Bounds on the spin states of ions of spin 1 and 3/2 bridged by a radical ligand

The cluster has six orbitals and six electrons, with model parameters in eV:
- ion A: orbitals d₁ and d₂ at ε = −8.5; U = 6, J = 1
- ligand L: orbital π at ε = −0.5; U = 3
- ion B: orbitals d₁, d₂ and d₃ at ε = −12.5; U = 6, J = 1
Each atom has Σ εᵢnᵢ + U Σ nᵢ↑nᵢ↓, plus Kanamori's (U − 5J/2)nᵢnⱼ − 2J Sᵢ·Sⱼ + J(c†ᵢ↑c†ᵢ↓cⱼ↓cⱼ↑ + h.c.) for each pair of its orbitals. The hopping −t Σσ (c†ᵢσ cⱼσ + h.c.) has t = 0.5 for A(d₁)–L(π) and B(d₁)–L(π); t = 0.1 for A(d₁)–B(d₁).

E(S) is this finite model's lowest energy with total spin S, measured from −43 eV, the rounded minimum without hopping. Which spin is lowest, and how much of the Hilbert space does a proof need?

Bounds are rounded outwards (lower ones down, upper ones up, after a tiny safety margin that can shift even round values). Unless stated otherwise, differences and percentages come from the printed numbers.

Write n(s) for an atom with n electrons and spin s. The atomic multiplets used below are
- A: 1(1/2) at −8.5; 2(1) at −14; 2(0) at −12; 3(1/2) at −12.5
- L: 0(0) at 0; 1(1/2) at −0.5; 2(0) at 2
- B: 2(1) at −22; 2(0) at −20; 3(3/2) at −28.5; 3(1/2) at −25.5; 4(1) at −27; 4(0) at −25

Sort the states of spin S into classes by the multiplet on each atom. If a state's parts have lengths xₖ, then ⟨H⟩ ≥ Σ fₖxₖ² − 2Σ τₖₗxₖxₗ, where fₖ is class k's atomic energy and τₖₗ, for l < k, is the norm of the hopping between two classes. So this comparison matrix's lowest eigenvalue bounds E(S) from below. H also conserves the parity of the electron count in each of {A(d₁), L(π), B(d₁)}, A(d₂), B(d₂) and B(d₃), so each parity sector can have its own matrix, and E(S) is at least the least of their bounds. Numerically a lowest state lies in (odd, odd, odd, odd) for S = 0 and 2. There the matrix has 13 classes for S = 0 and nine classes for S = 2.

class | A L B | f | τ to earlier rows, S = 0 | τ to earlier rows, S = 2 | x² at the bound, S = 2 | true weight
1 | 2(1) 1(1/2) 3(3/2) | 0 | – | – | 0.858 | 0.874
2 | 2(0) 1(1/2) 3(3/2) | 2 | no such state | – | 0.003 | 0.002
3 | 2(1) 0(0) 4(1) | 2 | 0.577 to 1 | 0.577 to 1 | 0.060 | 0.053
4 | 3(1/2) 0(0) 3(3/2) | 2 | no such state | 0.612 to 1, 0.354 to 2, 0.100 to 3 | 0.067 | 0.062
5 | 2(1) 1(1/2) 3(1/2) | 3 | 0.408 to 3 | 0.408 to 3 | 0.001 | 0.001
6 | 2(0) 1(1/2) 3(1/2) | 5 | – | no such state | – | –
7 | 3(1/2) 0(0) 3(1/2) | 5 | 0.100 to 3, 0.612 to 5, 0.354 to 6 | no such state | – | –
8 | 2(0) 0(0) 4(0) | 6 | 0.707 to 6, 0.100 to 7 | no such state | – | –
9 | 1(1/2) 1(1/2) 4(1) | 7 | 0.115 to 1, 0.500 to 3, 0.0408 to 5, 0.0707 to 6 | 0.0913 to 1, 0.0707 to 2, 0.500 to 3, 0.0817 to 5 | 0.001 | 0.0005
10 | 1(1/2) 2(0) 3(3/2) | 8 | no such state | 0.612 to 1, 0.354 to 2, 0.500 to 9 | 0.005 | 0.004
11 | 3(1/2) 1(1/2) 2(1) | 8 | 0.115 to 1, 0.0408 to 5, 0.0707 to 6, 0.500 to 7 | 0.0913 to 1, 0.0707 to 2, 0.500 to 4, 0.0817 to 5 | 0.0009 | 0.0003
12 | 1(1/2) 1(1/2) 4(0) | 9 | 0.122 to 5, 0.0707 to 6, 0.500 to 8 | no such state | – | –
13 | 2(1) 2(0) 2(1) | 9 | 0.577 to 1, 0.408 to 5, 0.500 to 11 | 0.577 to 1, 0.408 to 5, 0.100 to 10, 0.500 to 11 | 0.004 | 0.003
14 | 3(1/2) 1(1/2) 2(0) | 10 | 0.122 to 5, 0.0707 to 6, 0.500 to 7 | no such state | – | –
15 | 1(1/2) 2(0) 3(1/2) | 11 | 0.612 to 5, 0.354 to 6, 0.500 to 9, 0.500 to 12, 0.100 to 13 | no such state | – | –
16 | 2(0) 2(0) 2(0) | 13 | 0.707 to 6, 0.500 to 14, 0.100 to 15 | no such state | – | –

With their entries unrounded, the matrices' lowest eigenvalues are at least −0.206 and −0.416. Next, keep all states below a cut in f. Alone they give an upper bound. Keeping their coupling to the rest, whose own block is replaced by floors from its comparison matrix, gives a lower bound. For S = 2 the cuts keep 2, 9, 18 and 35 of 35 states. The last row is a verified diagonalization, and the others took 0.8 s in all.

method | E(0) | E(1) | E(2) | E(3)
classes by charge alone | ≥ −0.440 | ≥ −0.568 | ≥ −0.548 | ≥ −0.001
classes by multiplet | ≥ −0.210 | ≥ −0.424 | ≥ −0.422 | ≥ −0.001
classes by multiplet and parity | ≥ −0.206 | ≥ −0.416 | ≥ −0.416 | ≥ −0.001
cut at 1 eV | [−0.206, 0.001] | [−0.416, 0.001] | [−0.416, 0.001] | [−0.001, 0.001]
cut at 3 eV | [−0.206, −0.154] | [−0.415, −0.233] | [−0.356, −0.281] | [−0.001, 0.001]
cut at 6 eV | [−0.198, −0.158] | [−0.297, −0.235] | [−0.355, −0.283] | [−0.001, 0.001]
cut at 10 eV | [−0.198, −0.197] | [−0.296, −0.295] | [−0.354, −0.353] | [−0.001, 0.001]
all states | [−0.1972, −0.1971] | [−0.2952, −0.2951] | [−0.3531, −0.3530] | [−0.0001, 0.0001]

For S = 2 the multiplet bound in the sector shown misses the last row's upper end by 0.063 eV, or 18% of |E(2)|, which measures the gain from hopping. Making the true state's couplings between classes all negative accounts for 4% of the unrounded slack; that part is interference around loops of classes. The ground state is a quintet, and the triplet is 57.8 to 58.0 meV higher. Given its upper bound, the rows down to the cut at 6 eV already exclude the other spins shown.

With every hopping scaled, the bound by multiplet and parity and a numerical eigenvector give these brackets.

factor | E(0) | E(1) | E(2) | E(3) | width/|E(2)|
0.25 | [−0.01302, −0.01286] | [−0.0278, −0.0194] | [−0.0278, −0.0234] | [−0.00001, 0.00001] | 19%
0.5 | [−0.0521, −0.0508] | [−0.110, −0.077] | [−0.110, −0.092] | [−0.00001, 0.00001] | 20%
1.5 | [−0.453, −0.426] | [−0.869, −0.624] | [−0.860, −0.734] | [−0.00001, 0.00001] | 17%
2 | [−0.783, −0.727] | [−1.429, −1.033] | [−1.393, −1.196] | [−0.00001, 0.00001] | 16%